A sum of squares for the XY model on a triangular prism

Each site has a spin ½ with Pauli matrices X, Y, Z, and a string is a product of these. Enclose the lowest eigenvalue E₀ of
  H = −3X₁X₂ − 3X₁X₃ − X₁X₄ − 3X₂X₃ − X₂X₅ − X₃X₆ − 2X₄X₅ − 2X₄X₆ − 2X₅X₆ − Y₁Y₂ − Y₁Y₃ − 3Y₁Y₄ − Y₂Y₃ − 3Y₂Y₅ − 3Y₃Y₆ − Y₄Y₅ − Y₄Y₆ − Y₅Y₆

Bounds are rounded outwards (lower ones down, upper ones up). Unless stated otherwise, percentages come from the rounded numbers as printed.

Giving each term its own lowest eigenvalue, E₀ ≥ −33. The aim is to write the energy as a constant plus squares A†A, whose means cannot be negative. H is unchanged by the site permutations (1 2 3)(4 5 6) and (1 2)(4 5). Average the ground state over the group that these generate, and write ≃ between operators that then have equal means. Then H ≃ −9X₁X₂ − 3X₁X₄ − 6X₄X₅ − 3Y₁Y₂ − 9Y₁Y₄ − 3Y₄Y₅. In A†A, two strings with real coefficients leave a cross term only if they commute, and a relative factor i reverses that. Take
  A₁ = 9 − 3X₄X₅ − 6X₄X₆ + Y₂Y₅ − 2Y₃Y₆ − 5Y₅Y₆ + 2iY₁Z₂X₃ − 3iZ₁Y₂X₃ + 2iZ₁X₂Y₄ + iZ₁X₃Y₄
    A₁†A₁ = 174 − 54X₄X₅ − 108X₄X₆ + 18Y₂Y₅ − 36Y₃Y₆ − 90Y₅Y₆ + 36X₅X₆ + 12Y₃X₄X₅Y₆ + 12Z₁X₂Z₄X₅ + 6Z₁X₃Z₄X₅ − 12Y₂X₄Y₅X₆ + 24Z₁X₂Z₄X₆ + 12Z₁X₃Z₄X₆ − 4Y₂Y₃Y₅Y₆ − 10Y₂Y₆ − 4Y₁X₂X₃Y₅ + 4Z₁Z₂Y₄Y₅ + 20Y₃Y₅ − 8Y₁Z₂Z₃Y₆ + 12Z₁Y₂Z₃Y₆ − 4Z₁Z₃Y₄Y₆ − 12X₁X₂ − 8X₁Y₂X₃Y₄ − 6Y₂Y₄ + 4X₂X₃ ≃ 174 − 126X₄X₅ − 18Y₁Y₄ − 90Y₄Y₅ + 24Z₁X₂Z₄X₅ + 30Z₁X₂Z₄X₆ − 4Y₁Y₂Y₄Y₅ + 4Y₁Y₅ − 12X₁Y₂X₃Y₄ + 4Z₁Y₂Z₃Y₄ − 8X₁X₂
  A₂ = 6 − 7X₁X₂ − 2Y₁Y₄ − Y₂Y₅ + 3iZ₁X₂Y₃
    A₂†A₂ = 99 − 84X₁X₂ − 24Y₁Y₄ − 12Y₂Y₅ − 42Y₁Y₃ + 4Y₁Y₂Y₄Y₅ + 12X₁X₂Y₃Y₄ − 6Z₁Z₂Y₃Y₅ ≃ 99 − 84X₁X₂ − 36Y₁Y₄ − 42Y₁Y₂ + 4Y₁Y₂Y₄Y₅ + 12X₁Y₂X₃Y₄ − 6Z₁Y₂Z₃Y₄
  A₃ = 7X₁ − 6X₄ − 2iZ₁Y₂ − 2iZ₁Y₃
    A₃†A₃ = 93 − 84X₁X₄ − 28Y₁Y₂ − 28Y₁Y₃ + 8Y₂Y₃ ≃ 93 − 84X₁X₄ − 48Y₁Y₂
  A₄ = 12Y₂ − 9Y₅ + 4iX₁Z₂ + 5iZ₂X₃ − 3iX₄Z₅
    A₄†A₄ = 275 − 216Y₂Y₅ − 96X₁X₂ − 120X₂X₃ − 54X₄X₅ + 40X₁X₃ − 24X₁Z₂X₄Z₅ − 30Z₂X₃X₄Z₅ ≃ 275 − 216Y₁Y₄ − 176X₁X₂ − 54X₄X₅ − 24Z₁X₂Z₄X₅ − 30Z₁X₂Z₄X₆
Let W = A₁†A₁ + A₂†A₂ + A₃†A₃ + A₄†A₄, and compare it with the energy term by term:
operator | coefficient in W | in 30H
X₁X₂ | −8 − 84 − 176 = −268 | −270
X₁X₄ | −84 | −90
X₄X₅ | −126 − 54 = −180 | −180
Y₁Y₂ | −42 − 48 = −90 | −90
Y₁Y₄ | −18 − 36 − 216 = −270 | −270
Y₄Y₅ | −90 | −90
Z₁X₂Z₄X₅ | 24 − 24 = 0 | 0
Z₁X₂Z₄X₆ | 30 − 30 = 0 | 0
Y₁Y₂Y₄Y₅ | −4 + 4 = 0 | 0
Y₁Y₅ | 4 | 0
X₁Y₂X₃Y₄ | −12 + 12 = 0 | 0
Z₁Y₂Z₃Y₄ | 4 − 6 = −2 | 0
1 | 174 + 99 + 93 + 275 = 641 | 0
So 30H ≃ W − 641 − 2X₁X₂ − 6X₁X₄ − 4Y₁Y₅ + 2Z₁Y₂Z₃Y₄. As ⟨W⟩ ≥ 0 and no string's mean exceeds 1 in size, E₀ ≥ (−641 − 2 − 6 − 4 − 2)/30 = −131/6 ≥ −21.8334.

For an upper bound, start from the state with X₁X₄ = Y₁Y₄ = X₂X₅ = Y₂Y₅ = X₃X₆ = Y₃Y₆ = 1. With c = cos θ and s = sin θ, U = exp(iθG/2) has U†PU = cP + i·sPG if P anticommutes with G. Apply U in turn for
  G = X₂Z₃Y₆, c₁ = 4/5, s₁ = 3/5
  G = Y₁Z₄X₆, c₂ = 3/5, s₂ = 4/5
  G = X₁Z₂Y₅, c₃ = 15/17, s₃ = 8/17
  G = X₂Z₅Y₆, c₄ = 24/25, s₄ = −7/25
Only products of the fixed strings have nonzero means in the starting state, so ⟨X₁X₂⟩ = s₁s₂c₃ + c₁s₃ = 4/5, ⟨X₁X₃⟩ = s₂ = 4/5, ⟨X₁X₄⟩ = 1, ⟨X₂X₃⟩ = ⟨X₅X₆⟩ = s₁c₃ + c₁s₂s₃ = 353/425, ⟨X₂X₅⟩ = ⟨X₃X₆⟩ = c₄ = 24/25, ⟨X₄X₅⟩ = s₁s₂c₃c₄ + c₁s₃c₄ = 96/125, ⟨X₄X₆⟩ = s₂c₄ = 96/125, ⟨Y₁Y₂⟩ = ⟨Y₁Y₃⟩ = ⟨Y₄Y₅⟩ = ⟨Y₄Y₆⟩ = 0, ⟨Y₁Y₄⟩ = c₂c₃ = 9/17, ⟨Y₂Y₃⟩ = −c₂c₃s₄ = 63/425, ⟨Y₂Y₅⟩ = c₁c₃ − s₁s₂s₃ = 12/25, ⟨Y₃Y₆⟩ = c₁c₂ = 12/25, ⟨Y₅Y₆⟩ = −s₄ = 7/25. This gives ⟨H⟩ = −3·(4/5) − 3·(4/5) − 1 − 3·(353/425) − 24/25 − 24/25 − 2·(96/125) − 2·(96/125) − 2·(353/425) − 3·(9/17) − 63/425 − 3·(12/25) − 3·(12/25) − 7/25 ≤ −19.8414.

Hence −21.8334 ≤ E₀ ≤ −19.8414, a gap of 10% of the trial energy's depth below the spectrum's mean (at 0). Numerically (uncertified) E₀ ≈ −20.8754, so the upper bound has 52% of the slack. Of the unrounded lower bound's slack in the ground state, in shares rounded to add up, the squares in turn hold 26%, 17%, 20%, 17%, and the leftover terms 20%.